Free energy of the spin-½ anisotropic XY antiferromagnet in a field on the stacked square–octagon lattice with two types of bond at T = 6

The infinite stacked square–octagon lattice has sites A, B, C and D in each cell (x,y,z). With a bare letter meaning cell 0, the bonds of type 1 are the translates of A–A(0,0,1), A–B, A–C, B–B(0,0,1), B–D, C–C(0,0,1), C–D and D–D(0,0,1); those of type 2 are the translates of A–D(0,−1,0) and B–C(−1,0,0). Each site has Pauli matrices X, Y, Z, and H is the sum of 2 XᵢXⱼ + YᵢYⱼ over bonds of type 1, XᵢXⱼ + (1/2) YᵢYⱼ over bonds of type 2 and −3 Zᵢ over sites. Bound f = −T ln tr e^(−H/T) per site.

Bounds are rounded outwards (lower ones down, upper ones up). Gaps and their scale Δ come from the printed numbers, and Δ is rounded up.

Cover the lattice with copies of a tile of N sites. The product of their Gibbs states gives Nf ≤ −T ln tr e^(−H_tile/T) + ⟨cut bonds⟩ (Gibbs–Bogoliubov).

The tile 1 = A, 2 = B, 3 = C, 4 = D has these levels.
even number of ↓: the characteristic polynomial has the factor E⁴ − 224E² + 10368, and the levels are −12.596, −8.084, 0 (×4), 8.084, 12.596
odd number of ↓: −6 − 2√10, −6 (×2), 6 − 2√10, −6 + 2√10, 6 (×2), 6 + 2√10
With them unrounded, the trace is e^(2.10) + e^(2.05) + e^(1.35) + 2e^(1) + e^(0.05) + … ≈ 32.493, and the cut bonds average zero, so f ≤ −5.2215.

These are the bounds from the tiles found to keep the most squared coupling, with times that leave out that search.
N | bonds kept | f ≤ | time
4 | 4 of 10 | −5.2215 | <0.01 s
8 | 12 of 20 | −5.4170 | 0.01 s

Now order the sites by z, then y, then x, then letter. Give each a shield, a few earlier sites, and let h be its bonds to earlier sites plus its field. By strong subadditivity, f is at least the mean over sites of ⟨h⟩ − T[S(site and shield) − S(shield)]. Each term alone is at least −T ln λmax(R), where R is e^(−h/T) traced over the site.
A has the earlier neighbours D(0,−1,0), A(0,0,−1), and R has eigenvalues 2.291, 2.349, 2.534, 2.591. Its shield then grows by C(0,0,−1), B(0,0,−1).
B has the earlier neighbours A, C(−1,0,0), B(0,0,−1), and R has eigenvalues 2.287, 2.296, 2.393, 2.401, 2.584, 2.610, 3.104, 3.113. Its shield then grows by D(0,0,−1).
C has the earlier neighbours A, C(0,0,−1), and R has eigenvalues 2.255, 2.372, 2.744, 2.861. Its shield then grows by B, D(0,0,−1).
D has the earlier neighbours C, B, D(0,0,−1), and R has eigenvalues 2.383 (×2), 2.422 (×2), 2.530, 2.623, 3.498, 3.514. Its shield then grows by A(0,1,−1).
So −(3/2) ln(2.591 × 3.113 × 2.861 × 3.514) gives f ≥ −6.60. The Markov entropy decomposition instead minimizes that mean over density matrices that agree wherever their images under H's symmetries overlap, with shields grown to k sites. Its gap to the best tiling's f ≤ −5.4170 is given relative to Δ = 1.72, the most that the best lower bound lets f lie below −T ln 2.
k | unknown averages | f ≥ | gap/Δ | time
2 | 96 | −6.2325 | 47% | 0.2 s
3 | 172 | −5.9402 | 30% | 0.2 s
4 | 482 | −5.8721 | 26% | 1 s

These are some uncertified averages in the density matrices that attain those bounds.
average | k = 2 | k = 3 | k = 4
⟨XX⟩ on A, A(0,0,1) | −0.554 | −0.481 | −0.462
⟨YY⟩ on A, A(0,0,1) | −0.075 | −0.104 | −0.108
⟨XX⟩ on A, B | −0.555 | −0.493 | −0.486
⟨YY⟩ on A, B | −0.078 | −0.111 | −0.087
⟨XX⟩ on A, D(0,−1,0) | −0.548 | −0.521 | −0.491
⟨YY⟩ on A, D(0,−1,0) | −0.049 | −0.060 | −0.046
⟨Z⟩ on A | 0.307 | 0.336 | 0.337
⟨XX⟩ on A, C(0,0,−1) | 0.873 | 0.509 | 0.442
⟨XX⟩ on D(0,−1,0), A(0,0,−1) | 0.881 | 0.680 | 0.519

With translations as the only lattice symmetry, k = 3 gives −6.0877. For comparison, the high-temperature series −T ln 2 − (157/16)T⁻¹ + (5147/128)T⁻³ is no bound. It is set beside the bounds on f here.
T | k = 3 ≥ | tiles ≤ | series
24 | −17.079 | −16.977 | −17.041
12 | −9.213 | −8.988 | −9.112
6 | −5.941 | −5.417 | −5.608
3 | −5.141 | −4.183 | −3.861
3/2 | −5.098 | −3.914 | 4.333